Binary alloy on the hcp lattice, with V₁, V₁′, V₂ and W

The infinite hcp lattice consists of the integer points (x, y, z) with x − y ≡ 0 mod 3 for even z and x − y ≡ 1 mod 3 for odd z, with metric R² = x² + xy + y² + 2z². Each site has an occupation n = 0 or 1, and H = Σ V nᵢnⱼ + Σ W nᵢnⱼnₖ, counting each pair once, with couplings labelled by symmetry class. A solute atom has n = 1, and a host atom n = 0. W acts on every image of the equilateral triangle (0,0,0), (1,1,0), (−1,2,0) (1 per site).

class | R² | example | pairs per site
1 | 3 | (0,0,0) to (1,1,0), Δz = 0 | 3
1′ | 3 | (0,0,0) to (1,0,1), Δz = ±1 | 3
2 | 6 | (0,0,0) to (0,2,1) | 3

Bound the least energy per site E₀ at each concentration θ from 0 to 1, for (V₁, V₁′, V₂, W) = (12, 8, −9, −6), (8, 8, 2, 3), (4, 2, 1, 1), (3, 1, 1, −2) and (8, −7, −4, −1).

With spatial averages θ = ⟨n⟩, P = ⟨nᵢnⱼ⟩ and T = ⟨nᵢnⱼnₖ⟩, the energy per site is E = 3V₁P₁ + 3V₁′P₁′ + 3V₂P₂ + WT. An inequality that holds in every state of a small cluster can be averaged over all the cluster's symmetry images. That makes it a linear constraint on these moments in any configuration, periodic or not. Below, a, b, c, … are the values on a cluster's sites, in order, and brackets give the classes of their pairs. Coexisting domains of two structures attain the chord between their points (θ, E). Kanamori's method proves a chord to be E₀ by writing E minus the chord as a sum of nonnegative terms.

For (12, 8, −9, −6), E = 36P₁ + 24P₁′ − 27P₂ − 6T. A search of periodic cells suggests these structures, with moments (θ, P₁, P₁′, P₂, T):
I: the pure host; (0, 0, 0, 0, 0); E = 0
II: solute atoms only at (0,0,0), (0,2,1), with periods (0,0,2), (2,2,0), (−2,4,0) (8-site cell, D0₁₉ order); (1/4, 0, 0, 1/4, 0); E = −27/4
III: solute atoms only where x + y ≡ 0 mod 2 (4-site cell, B19 order); (1/2, 1/6, 1/6, 1/2, 0); E = −7/2
IV: host atoms only at (0,0,0), (0,2,1), with periods (0,0,2), (2,2,0), (−2,4,0) (8-site cell, D0₁₉ order); (3/4, 1/2, 1/2, 3/4, 1/4); E = 33/4
V: the pure solute; (1, 1, 1, 1, 1); E = 27

On the pair a (0,0,0), b (0,2,1) [in class 2], L₁ = ⟨b(1−a)⟩ = θ − P₂ ≥ 0.
On the equilateral triangle a (0,0,0), b (1,1,0), c (−1,2,0) [all pairs in class 1; abc in T], ⟨ab(1−c) + ac(1−b) + bc(1−a)⟩ = 3P₁ − 3T, so L₂ = P₁ − T ≥ 0.
Chord I–II is exact, as E + 27θ = 27L₁ + 6L₂ + 30P₁ + 24P₁′ ≥ 0.
On (0,0,0), (1,1,0), (0,2,1) [ab in class 1; bc in 1′; ac in 2], the integer N = b+c−a has ⟨N⟩ = θ and ⟨N²⟩ = 3θ − 2P₁ + 2P₁′ − 2P₂, so N(N−1) ≥ 0 gives L₃ = θ − P₁ + P₁′ − P₂ ≥ 0.
On a (2,−1,0), b (0,0,0), c (3,0,0), d (1,1,0), e (1,0,1), add these lines, whose means follow the arrows:
  −e − 2(a + b + d) → −7θ
  2(ab + ad + bd) + ac + cd → 8P₁
  2be + ae + de → 4P₁′
  −ce → −P₂
  −2acd → −2T
Over 2⁵ states the least sum is −2, so L₄ = 2 − 7θ + 8P₁ + 4P₁′ − P₂ − 2T ≥ 0.
Chord II–III is exact, as E − (13θ − 10) = 18L₁ + 4L₃ + 5L₄ + 4T ≥ 0.
On the sites of L₂, L₅ = ⟨(1−a)(1−b)(1−c)⟩ = 1 − 3θ + 3P₁ − T ≥ 0.
On the regular tetrahedron a (2,−1,0), b (0,0,0), c (1,1,0), d (1,0,1) [ab, ac, bc in 1; ad, bd, cd in 1′], N = a+b+c+d has ⟨N⟩ = 4θ and ⟨N²⟩ = 4θ + 6P₁ + 6P₁′, so (N−2)(N−3) ≥ 0 gives L₆ = 3 − 8θ + 3P₁ + 3P₁′ ≥ 0.
Chord III–IV is exact, as E − (47θ − 27) = 24L₁ + 3L₃ + 6L₅ + 7L₆ ≥ 0.
On (0,0,0), (1,1,0) [in class 1], L₇ = ⟨(1−a)(1−b)⟩ = 1 − 2θ + P₁ ≥ 0.
Chord IV–V is exact, as E − (75θ − 48) = 3L₁ + 24L₃ + 6L₅ + 42L₇ ≥ 0.

The formation energies E − 27θ are −27/2 (II), −17 (III) and −12 (IV). A linear program at fixed θ also bounds E₀, starting from the range that the one-site moment leaves each term alone (Fréchet's inequalities). The table gives its bound at the θ of II, III and IV as larger clusters are admitted, and the worst gap there, relative to the 11 by which III beats a random arrangement with the same θ, which has E = 15/2.

θ | 1/4 | 1/2 | 3/4 | gap
each term alone (Fréchet) | −33/4 | −33/2 | 21/4 | 118%
plus L on ≤ 3 sites | −27/4 | −7/2 | 33/4 | 0
plus L on ≤ 4 sites | −27/4 | −7/2 | 33/4 | 0
plus L on ≤ 5 sites | −27/4 | −7/2 | 33/4 | 0

For (8, 8, 2, 3), E = 24P₁ + 24P₁′ + 6P₂ + 3T. The candidates are:
I: θ = 0, E = 0
VI: solute atoms only where 2x + 3z ≡ 0 mod 6 (6-site cell, space group P-62m); (1/6, 0, 0, 0, 0); E = 0
VII: solute atoms only where y + 2z ≡ 0 mod 4 (8-site cell, space group Pmmn); (1/4, 0, 0, 1/6, 0); E = 1
VIII: solute atoms only where x ≡ 0 mod 3 (6-site cell, space group Cmcm); (1/3, 0, 1/9, 1/9, 0); E = 10/3
IX: solute atoms only where y + 2z ≡ 0, 1 mod 4 (8-site cell, space group Pnma); (1/2, 1/6, 1/6, 1/3, 0); E = 10
X: host atoms only where x ≡ 0 mod 3 (6-site cell, space group Cmcm); (2/3, 1/3, 4/9, 4/9, 0); E = 64/3
XI: host atoms only where y + 2z ≡ 0 mod 4 (8-site cell, space group Pmmn); (3/4, 1/2, 1/2, 2/3, 1/4); E = 115/4
XII: host atoms only where 4x + 3z ≡ 0, 2 mod 12 (12-site cell, space group P-62c); (5/6, 2/3, 2/3, 2/3, 1/2); E = 75/2
V: θ = 1, E = 57

Chord I–VI is exact, as E = 24P₁ + 24P₁′ + 6P₂ + 3T ≥ 0.
On the regular octahedron a (0,0,0), b (1,1,0), c (−1,2,0), d (1,0,1), e (−1,1,1), f (0,2,1) [ab, ac, bc, de, df, ef in 1; ad, ae, bd, bf, ce, cf in 1′; af, be, cd in 2], N = a+b+c+d+e+f has ⟨N⟩ = 6θ and ⟨N²⟩ = 6θ + 12P₁ + 12P₁′ + 6P₂, so (N−1)(N−2) ≥ 0 gives L₈ = 1 − 6θ + 6P₁ + 6P₁′ + 3P₂ ≥ 0.
Chord VI–VII is exact, as E − (12θ − 2) = 2L₈ + 12P₁ + 12P₁′ + 3T ≥ 0.
On the sites of L₆, N = a+b+c+d has ⟨N⟩ = 4θ and ⟨N²⟩ = 4θ + 6P₁ + 6P₁′, so (N−1)(N−2) ≥ 0 gives L₉ = 1 − 4θ + 3P₁ + 3P₁′ ≥ 0.
Chord VII–VIII is exact, as E − (28θ − 6) = 2L₈ + 4L₉ + 3T ≥ 0.
On the sites of L₈, N = a+b+c+d+e+f has ⟨N⟩ = 6θ and ⟨N²⟩ = 6θ + 12P₁ + 12P₁′ + 6P₂, so (N−2)(N−3) ≥ 0 gives L₁₀ = 1 − 4θ + 2P₁ + 2P₁′ + P₂ ≥ 0.
Chord VIII–IX is exact, as E − (40θ − 10) = 4L₉ + 6L₁₀ + 3T ≥ 0.
On the sites of L₈, N = a+b+c+d+e+f has ⟨N⟩ = 6θ and ⟨N²⟩ = 6θ + 12P₁ + 12P₁′ + 6P₂, so (N−3)(N−4) ≥ 0 gives L₁₁ = 2 − 6θ + 2P₁ + 2P₁′ + P₂ ≥ 0.
Chord IX–X is exact, as E − (68θ − 24) = 4L₆ + 6L₁₁ + 3T ≥ 0.
On the sites of L₂, ⟨a(1−b)(1−c) + b(1−a)(1−c) + c(1−a)(1−b)⟩ = 3θ − 6P₁ + 3T, so L₁₂ = θ − 2P₁ + T ≥ 0.
On the sites of L₈, N = a+b+c+d+e+f has ⟨N⟩ = 6θ and ⟨N²⟩ = 6θ + 12P₁ + 12P₁′ + 6P₂, so (N−4)(N−5) ≥ 0 gives L₁₃ = 10 − 24θ + 6P₁ + 6P₁′ + 3P₂ ≥ 0.
Chord X–XI is exact, as E − (89θ − 38) = 4L₆ + 6L₇ + 3L₁₂ + 2L₁₃ ≥ 0.
On (0,0,0), (1,0,1) [in class 1′], L₁₄ = ⟨(1−a)(1−b)⟩ = 1 − 2θ + P₁′ ≥ 0.
Chord XI–XII is exact, as E − (105θ − 50) = 18L₇ + 3L₁₂ + 2L₁₃ + 12L₁₄ ≥ 0.
On the sites of L₁, L₁₅ = ⟨(1−a)(1−b)⟩ = 1 − 2θ + P₂ ≥ 0.
Chord XII–V is exact, as E − (117θ − 60) = 30L₇ + 3L₁₂ + 24L₁₄ + 6L₁₅ ≥ 0.
The formation energies E − 57θ are −19/2 (VI), −53/4 (VII), −47/3 (VIII), −37/2 (IX), −50/3 (X), −14 (XI) and −10 (XII).

For (4, 2, 1, 1), E = 12P₁ + 6P₁′ + 3P₂ + T. The candidates are:
I: θ = 0, E = 0
VI: θ = 1/6, E = 0
VIII: θ = 1/3, E = 1
XIII: solute atoms only where x + y + z ≡ 0 mod 2 (4-site cell, space group Pmmn); (1/2, 1/6, 1/3, 0, 0); E = 4
X: θ = 2/3, E = 8
XII: θ = 5/6, E = 29/2
V: θ = 1, E = 22

Chord I–VI is exact, as E = 12P₁ + 6P₁′ + 3P₂ + T ≥ 0.
Chord VI–VIII is exact, as E − (6θ − 1) = L₈ + 6P₁ + T ≥ 0.
Chord VIII–XIII is exact, as E − (18θ − 5) = 2L₅ + 3L₁₀ + 3T ≥ 0.
Chord XIII–X is exact, as E − (24θ − 8) = 2L₅ + 3L₁₁ + 3T ≥ 0.
Chord X–XII is exact, as E − (39θ − 18) = 8L₇ + L₁₂ + L₁₃ ≥ 0.
Chord XII–V is exact, as E − (45θ − 23) = 14L₇ + L₁₂ + 6L₁₄ + 3L₁₅ ≥ 0.
The formation energies E − 22θ are −11/3 (VI), −19/3 (VIII), −7 (XIII), −20/3 (X) and −23/6 (XII).

For (3, 1, 1, −2), E = 9P₁ + 3P₁′ + 3P₂ − 2T. The candidates are:
I: θ = 0, E = 0
VI: θ = 1/6, E = 0
XIV: solute atoms only at (0,0,0), (1,0,1), with periods (0,0,2), (2,2,0), (−2,4,0) (8-site cell, space group Cmcm); (1/4, 0, 1/12, 0, 0); E = 1/4
VIII: θ = 1/3, E = 2/3
XIII: θ = 1/2, E = 5/2
XV: host atoms only where 2x + 3z ≡ 0, 2 mod 6 (6-site cell, space group P-62m); (2/3, 1/2, 1/3, 1/3, 1/2); E = 11/2
XII: θ = 5/6, E = 9
V: θ = 1, E = 13

Chord I–VI is exact, as E = 2L₂ + 7P₁ + 3P₁′ + 3P₂ ≥ 0.
Chord VI–XIV is exact, as E − (3θ − 1/2) = 2L₂ + (1/2)L₈ + 4P₁ + (3/2)P₂ ≥ 0.
On the sites of L₆, N = a+b+c−d has ⟨N⟩ = 2θ and ⟨N²⟩ = 4θ + 6P₁ − 6P₁′, so N(N−1) ≥ 0 gives L₁₆ = θ + 3P₁ − 3P₁′ ≥ 0.
On the regular octahedron a (0,0,0), b (1,1,0), c (−1,2,0), d (1,0,1), e (−1,1,1), f (0,2,1), add:
  −(a + b + c + d + e + f) → −6θ
  ab + ac + bc + de + df + ef → 6P₁
  ad + ae + bd + bf + ce + cf → 6P₁′
  af + be + cd → 3P₂
  −(abc + def) → −2T
Over 2⁶ states the least sum is −1, so L₁₇ = 1 − 6θ + 6P₁ + 6P₁′ + 3P₂ − 2T ≥ 0.
Chord XIV–VIII is exact, as E − (5θ − 1) = L₁₆ + L₁₇ ≥ 0.
On a (2,−1,0), b (0,0,0), c (3,0,0), d (1,1,0), e (−1,2,0), f (1,0,1), add:
  −(a + b + c + e) − 2d → −6θ
  2(ab + ad + bd) + ac + be + cd + de → 10P₁
  −(af + bf) → −2P₁′
  cf + ef → 2P₂
  −2(acd + bde) → −4T
Over 2⁶ states the least sum is −2, so L₁₈ = 1 − 3θ + 5P₁ − P₁′ + P₂ − 2T ≥ 0.
Chord VIII–XIII is exact, as E − (11θ − 3) = 2L₁₀ + L₁₈ ≥ 0.
Chord XIII–XV is exact, as E − (18θ − 13/2) = 2L₅ + (3/2)L₁₁ + (3/2)L₁₅ ≥ 0.
Chord XV–XII is exact, as E − (21θ − 17/2) = 2L₅ + (1/2)L₁₃ + (3/2)L₁₅ ≥ 0.
Chord XII–V is exact, as E − (24θ − 11) = 2L₅ + 3L₇ + 3L₁₄ + 3L₁₅ ≥ 0.
The formation energies E − 13θ are −13/6 (VI), −3 (XIV), −11/3 (VIII), −4 (XIII), −19/6 (XV) and −11/6 (XII).

For (8, −7, −4, −1), E = 24P₁ − 21P₁′ − 12P₂ − T. The candidates are:
I: θ = 0, E = 0
II: θ = 1/4, E = −3
III: θ = 1/2, E = −11/2
V: θ = 1, E = −10

On a (0,0,0), b (1,1,0), c (−1,2,0), d (1,0,1), e (0,2,1) [ab, ac, bc, de in 1; ad, bd, be, ce in 1′; ae, cd in 2], N = a+b+c−d−e has ⟨N⟩ = θ and ⟨N²⟩ = 5θ + 8P₁ − 8P₁′ − 4P₂, so N(N−1) ≥ 0 gives L₁₉ = θ + 2P₁ − 2P₁′ − P₂ ≥ 0.
Chord I–II is exact, as E + 12θ = (3/2)L₁ + L₂ + (21/2)L₁₉ + 2P₁ ≥ 0.
On the sites of L₁₈, add:
  −2(a + b + d) → −6θ
  2(ab + ad + bd) + ac + be + cd + de → 10P₁
  af + bf → 2P₁′
  −(cf + ef) → −2P₂
  −2(acd + bde) → −4T
Over 2⁶ states the least sum is −2, so L₂₀ = 1 − 3θ + 5P₁ + P₁′ − P₂ − 2T ≥ 0.
Chord II–III is exact, as E − (−10θ − 1/2) = (3/4)L₁ + (43/4)L₁₉ + (1/2)L₂₀ ≥ 0.
Chord III–V is exact, as E − (−9θ − 1) = (3/2)L₁ + L₅ + (21/2)L₁₉ ≥ 0.
The formation energies E + 10θ are −1/2 (II) and −1/2 (III). At θ = 1/2 the linear program's bound, with Fréchet's inequalities always kept, drops from −11/2 to −9 without L₁₉. No other single L matters there.

The searches whose results were kept took 1 s.